Zero-point energy of HGaCl with the exact kinetic energy

In HGaCl, let ρ₁ and ρ₂ be the vectors from the central Ga to H and Cl, in units of 1.613 and 2.192 Å, and θ the angle between them. Put uᵢ = 1/|ρᵢ|, zᵢ = 1 − uᵢ and d = cos θ + 0.426. With the commonest isotopes and the centre of mass removed, in cm⁻¹,

H = −6.429∇₁² − 0.1003∇₂² − (0.3066∇₁ + 0.2256∇₂)² + V₁ + V₂ + (6.429u₁² + 0.1003u₂²)(1830d² − 650d³) + W,
V₁ = 106000z₁² − 61000z₁³ + 200000z₁⁶,
V₂ = 238000z₂² − 383000z₂³ + 30000000z₂⁶,
W = −7900z₁z₂ − 610z₁u₁d − 5700z₂u₁d.

The potential was fitted to B3LYP/def2-TZVPP gradients near equilibrium, except for the sixth powers, which were added to keep each Vᵢ above most of its quadratic term. The rounded numbers define H. Bound the lowest of its levels E₀ ≤ E₁ ≤ … with zero angular momentum. All claims are about this model, not about experiment.

Bounds, including any figure marked "at least", are rounded outwards (lower ones down, upper ones up), and the coefficients of inequalities in the safe direction. Gaps and percentages come from the printed bounds.

Three steps lead to a solvable operator below H. The term with the sum of gradients is the central Ga atom's kinetic energy, which is nonnegative and is dropped. By Sturm's theorem V₁ ≥ 86000z₁² and V₂ ≥ 195000z₂². And completing squares, −7900z₁z₂ ≥ −1140z₁² − 13700z₂², −610z₁u₁d ≥ −242z₁² − 60·6.429u₁²d² and −5700z₂u₁d ≥ −21100z₂² − 60·6.429u₁²d²; the bend on the other bond is lowered by the same 120d², to match.

At zero angular momentum ψ depends only on the lengths ρᵢ and on c = cos θ, and on ρ₁ρ₂ψ each −∇ᵢ² acts as −∂²/∂ρᵢ² + uᵢ²L², with L² = −∂_c(1 − c²)∂_c. What is left therefore separates, since both bonds see the same angular operator L² + 1710d² − 650d³. Its lowest levels λ are at least 36.44 and 109.58, as found in Legendre polynomials with the potential among high degrees replaced by its minimum.

Each bond is then a Kratzer problem k(−∂²/∂ρ² + λu²) + Dz², with levels D(1 − g/n²) for g = D/k and n = v + ½ + √(g + λ + ¼), v = 0, 1, …. For Ga–H, k = 6.429 and D = 86000 − 1140 − 242 = 84618, so g ≈ 13161.9 and the lowest has n − √g ≈ 0.659792 and an energy of at least 964.95. For Ga–Cl, k = 0.1003 and D = 195000 − 13700 − 21100 = 160200, so g ≈ 1597210 and the lowest has n − √g ≈ 0.514516 and an energy of at least 130.36. Adding the two bonds' energies at the same λ, for quanta (v₁, v₂, angular), gives E₀ ≥ 1095.31 from (0, 0, 0), E₁ ≥ 1348.22 from (0, 1, 0), E₂ ≥ 1561.65 from (0, 0, 1) and E₃ ≥ 1600.53 from (0, 2, 0) (100 ms).

That bound on E₀ is 163.2 under the best upper bound below, or 13% of E₀. In the best trial state below (uncertified), the central atom's kinetic energy accounts for 40.5 of it, the lowered stretching curves for 90.4 and the cross terms for 26.9; the other 5.4 is gained by relaxing the state.

Now take ρ₁^127.7 exp(−127ρ₁) ρ₂^1256.2 exp(−1255ρ₂) (1 − cos θ)^27(1 + cos θ)^11 times a polynomial in ρ₁, ρ₂ and cos θ. All integrals are rational multiples of its norm (4.2 s). The Ritz energy ε is an upper bound, and with E₁ ≥ 1348.22 and the variance σ², Temple's lower bound is ε − σ²/(1348.22 − ε), provided that the denominator is positive.

degree | functions | ε | σ² | Temple's bound | gap/E₀
0 | 1 | 1262.8 | 4119 | 1214.5 | 3.8%
2 | 10 | 1259.5 | 2437 | 1232.0 | 2.2%
4 | 35 | 1258.6 | 217.3 | 1256.1 | 0.20%
6 | 84 | 1258.49 | 53.80 | 1257.88 | 0.048%
8 | 165 | 1258.48 | 15.90 | 1258.29 | 0.015%
10 | 286 | 1258.469 | 5.326 | 1258.408 | 0.0048%

So 1258.408 ≤ E₀ ≤ 1258.469 for HGaCl. The harmonic frequencies of this H are 1663.4, 512.5 and 378.3, and half their sum, 1277.1, is too high by at least 18. The best state has ⟨z₁⟩ = 0.0135, ⟨z₂⟩ = 0.00202 and ⟨d⟩ = 0.00093, uncertified.

Gaps and ratios use the printed bounds unless stated. Intermediate decimals and uncertified values are each rounded from full precision. The final lower bound is the row of degree 10.